The hyperfine ground state of an organic radical with 5 nuclei

A spin 1/2, S₁, has H = Σ A S₁·I (model values, MHz) with 1 × ³¹P (I = 1/2, A = 6), 2 × ²H (I = 1, A = 1) and 2 × ²H (I = 1, A = −3). Bound the lowest energy E₀.

Bounds are rounded outwards (lower ones down, upper ones up), term by term in the sums for δ. Errors come from the printed bounds.

E₀ is at least the sum of the minima of H's parts, and for spins a ≤ b a dot product lies between −a(b+1) and ab. Nucleus by nucleus, E₀ ≥ −6×(1/2)×(1/2 + 1) − 2×1×(1/2)×(1 + 1) − 2×3×(1/2)×1 = −9.5.

Call the groups' total spins S₂ to S₄. A star of bonds has no sign problem, so by Perron–Frobenius the ground state has each at its largest size, K = 1/2 for S₂, 2×1 = 2 for S₃ and 2×1 = 2 for S₄. Lieb–Mattis gives its total spin, S = |1/2 + 2 − 2 − 1/2| = 0. The collinear state gives E₀ ≤ −(1/2)×(6×1/2 + 1×2 + 3×2) = −5.5, and group by group E₀ ≥ −6×(1/2)×(1/2 + 1) − 1×(1/2)×(2 + 1) − 3×(1/2)×2 = −9.

Slice the couplings into nested layers, each with one coupling to a sum of spins S(…):
  5 S₁·S₂ ≥ −5×(1/2)×(1/2 + 1) = −3.75
  S₁·S(2,3) ≥ −1×(1/2)×(5/2 + 1) = −1.75
  −3 S₁·S₄ ≥ −3×(1/2)×2 = −3
So E₀ ≥ −8.5.

The negative couplings give at least −3, and the positive ones can be treated better. For spin 1/2 and A > 0 the ground state has every group up and the central spin down, mixed with single flip-flops. Its energy is −ΣAK/2 − δ, where the secular equation reads δ = Σ A²K/(2ΣAK + 2δ − A). Here 2ΣAK = 10 and A²K = 6²×1/2 = 18, 1²×2 = 2. The right side falls with δ, so upper and lower bounds alternate, starting from half the largest A:
  δ ≤ 3 gives δ ≥ 18/10 + 2/15 ≥ 1.8 + 0.133 = 1.933
  δ ≥ 1.933 gives δ ≤ 18/7.866 + 2/12.866 ≤ 2.289 + 0.156 = 2.445
  δ ≤ 2.445 gives δ ≥ 18/8.89 + 2/13.89 ≥ 2.0247 + 0.1439 = 2.1686
  δ ≥ 2.1686 gives δ ≤ 18/8.3372 + 2/13.3372 ≤ 2.159 + 0.15 = 2.309
So E₀ ≥ −3 − (10/4 + 2.309) = −7.809.

From above, couple spins of sizes a and b to c (a ⊗ b → c), step by step. In a coupled state Sᵢ acts as gᵢS(X) (projection theorem), with g = 1 at first. Joining X to Y adds the energy G times the product S(X)·S(Y), where G = Σ A gᵢgⱼ over the bonds between them:
  Align S(1,4) to 5/2: g = 1/5 for spin 1/2 and 4/5 for spin 2, inner bonds −3×1 = −3.
  Align S(2,3) to 5/2: g = 1/5 for spin 1/2 and 4/5 for spin 2.
  S(1,4) with S(2,3), 5/2 ⊗ 5/2 → 0: product (0 − 8.75 − 8.75)/2 = −8.75, G = 6×(1/5)×(1/5) + 1×(1/5)×(4/5) = 0.4, energy −3.5.
So E₀ ≤ −3 − 3.5 = −6.5, with S = 0.

Diagonalizing 18 states certifies −7.0208 ≤ E₀ ≤ −7.0207 MHz. Measured from the upper end, and relative to the 1.5207 that it gains below the collinear state, the errors are 163% for nuclei, 130% for groups, 97.3% for layers, 52% for δ and 34% for the coupled state.